An acceptor in a spherical valence band without spin–orbit coupling in an exchange field

The Luttinger parameters are γ₁ = 1 and γ₂ = γ₃ = 0.4. With spin-1 matrices J, in effective atomic units, H = 1.3p² − 1.2(p·J)² − 0.2J_z − 1/r. Enclose E, the lowest level with F_z = L_z + J_z = 1 and odd parity, in the 3D continuum.

Bounds are rounded outwards (lower ones down, upper ones up). Gaps and percentages come from the printed numbers.

The bands' inverse masses are 0.2 and 2.6. At p = 0 the states J_z = 1, 0, −1 have energies −0.2, 0 and 0.2, so the lowest edge is E₀ = −0.2. The kinetic energy is ½p·Gp for a 9×9 matrix G, whose symmetric choice has eigenvalues −1 (×3), 1.4 (×5) and 5. The momenta commute, so 1.2iε_abc J_c can be added to G_ab for free, which makes them 0.2 (×8) and 7.4.

The kinetic energy is at least 0.1p², and the sector's lowest Coulomb level has n = 2, so E ≥ −1/(2·0.2·2²) − 0.2 ≥ −0.8250. From above, the trial function r e^(−λr) with nℓ, m, spin = 2p, 0, 1 has ⟨H⟩ = 0.34λ² − 0.5λ − 0.2, and λ = 0.74 gives E ≤ −0.3838.

To prove E ≥ ε, show that H − ε has no negative eigenvalue. For a share t of the kinetic energy, write H − ε = [t(p² + λ²)/2 − 1/r] + W. The bracket is diagonal in the Sturmians, which are Coulomb functions with the common exponent λ and ⟨1/r⟩ = 1. Its entries are tλn − 1, with n = radial nodes + ℓ + 1, so only the first few are negative. W is a sum of squares ‖Xψ‖². Projecting each Xψ on a few Sturmians can only lower it, and leaves a finite matrix (Bazley–Fox).

Take t = 0.19, λ = 2.6 and ε = −0.8423, so that W = ½p·(G − 0.19)p + diag(0.0001, 0.2001, 0.4001). Drop the last term, which is positive. Let c₁ to c₉ be ψ's coefficients on (nℓ, m, spin) = (2p, 1, 0), (2p, 0, 1), (3p, 1, 0), (3p, 0, 1), (4p, 1, 0), (4p, 0, 1), (4f, 2, −1), (4f, 1, 0), (4f, 0, 1). The bracket is nonnegative on all others, and on these it gives
  −0.012c₁² − 0.012c₂² + 0.482c₃² + 0.482c₄² + 0.976c₅² + 0.976c₆² + 0.976c₇² + 0.976c₈² + 0.976c₉².
Projected on n ≤ 3, the term in p·(G − t)p adds
  1.063(c₁ + (45/46)c₂ + 0.004076c₃ − 0.3136c₅ − (9√10/92)c₆ + (45√3/46)c₇ − (9√15/23)c₈ + (27√10/92)c₉)²
  + 0.04572(c₂ − 0.09272c₃ + 0.09478c₄ − 0.05864c₅ − 0.2563c₆ + (45√3/91)c₇ − (18√15/91)c₈ + 0.4691c₉)²
  + 0.01259(c₃ + (3/94)c₄ + (√10/5)c₅ + 0.02018c₆ − (8√3/47)c₇ + 0.2637c₈ − 0.1615c₉)²
  + 0.01258(c₄ + (√10/5)c₆ − (16√3/97)c₇ + 0.2555c₈ − 0.1565c₉)²
  + 0.006500(c₅)²
  + 0.006500(c₆)²
  + 0.05166(c₇ − 0.5568c₈ + 0.3410c₉)²
  + 0.02921(c₈ − 0.2036c₉)²
  + 0.02193(c₉)².
The sum has the diagonal 1.05, 1.05, 0.495, 0.495, 1.09, 1.09, 4.12, 3.49, 1.93. Eliminating c₉ down to c₁ gives the pivots 1.93, 2.28, 1.70, 1.00, 1.00, 0.495, 0.495, 0.144, 0.021. With no negative pivots, E ≥ −0.8423.

Now every square is projected on n ≤ N + 1 and ℓ ≤ max ℓ + 1. The upper bound is Rayleigh–Ritz's on n ≤ N, with its own λ, and both are checked in interval arithmetic.
N | max ℓ | functions | λ | t | lower | upper | gap/binding | seconds, given λ
2 | 1 | 2 | 2.3 | 0.198 | −0.760 | −0.728 | 0.058 | 0.1
3 | 2 | 4 | 2.3 | 0.199 | −0.7504 | −0.730 | 0.037 | 0.1
4 | 3 | 9 | 2.3 | 0.199 | −0.74948 | −0.74840 | 0.0020 | 0.1
6 | 5 | 22 | 2.3 | 0.199 | −0.749270 | −0.749144 | 2.3e-4 | 0.2
8 | 6 | 38 | 2.3 | 0.199 | −0.749246 | −0.749213 | 6.0e-5 | 0.2
11 | 7 | 74 | 2.3 | 0.199 | −0.7492376 | −0.7492306 | 1.3e-5 | 0.2
15 | 8 | 118 | 2.3 | 0.199 | −0.74923533 | −0.74923424 | 2.0e-6 | 0.3
21 | 9 | 220 | 2.3 | 0.199 | −0.74923475 | −0.74923453 | 4.0e-7 | 0.5
The binding energy obeys 0.54923453 ≤ E₀ − E ≤ 0.54923475, and relative gaps use its lower end. The earlier lower bounds fall short of the best upper one by 14% (heaviest mass) and 17% (the worked projection).

Keeping only the lowest angular momenta, at N = 11 and the same λ, with t searched afresh:
max ℓ | its weight in ψ at N = 21 (uncertified) | lower | upper
1 | 0.9777 | −0.7575 | −0.731
3 | 0.0222 | −0.7492394 | −0.749222
5 | 6.7e-6 | −0.7492376 | −0.7492306

The best Ritz function's moments (uncertified), with the first trial's in brackets, are ⟨1/r⟩ ≈ 1.21 (0.370), ⟨r⟩ ≈ 1.04 (3.38), ⟨p²⟩ ≈ 6.02 (0.548), ⟨J_z⟩ ≈ 0.713 (1.00) and ⟨J_z²⟩ ≈ 0.726 (1.00).

Other levels, bounded the same way:
sector | level | lower | upper | level − E ≥ | ≤
F_z = 1, even | 1 | −1.74947 | −1.74931 | −1.00024 | −1.00007
F_z = 0, even | 1 | −1.61767 | −1.61748 | −0.86844 | −0.86824
F_z = 0, odd | 1 | −0.66869 | −0.66868 | 0.08054 | 0.08056

The sector's lowest level of H + gJ_z is concave in g, and its slope is the mean ⟨J_z⟩. So the chords between lower bounds at ±g and E ≤ −0.74923453 enclose that mean.
g | lower at g | lower at −g | mean ≥ | ≤
0.06 | −0.70779238 | −0.79311251 | 0.690 | 0.732
0.006 | −0.74497073 | −0.75352349 | 0.7106 | 0.7149
0.0006 | −0.74880725 | −0.74966303 | 0.7121 | 0.7142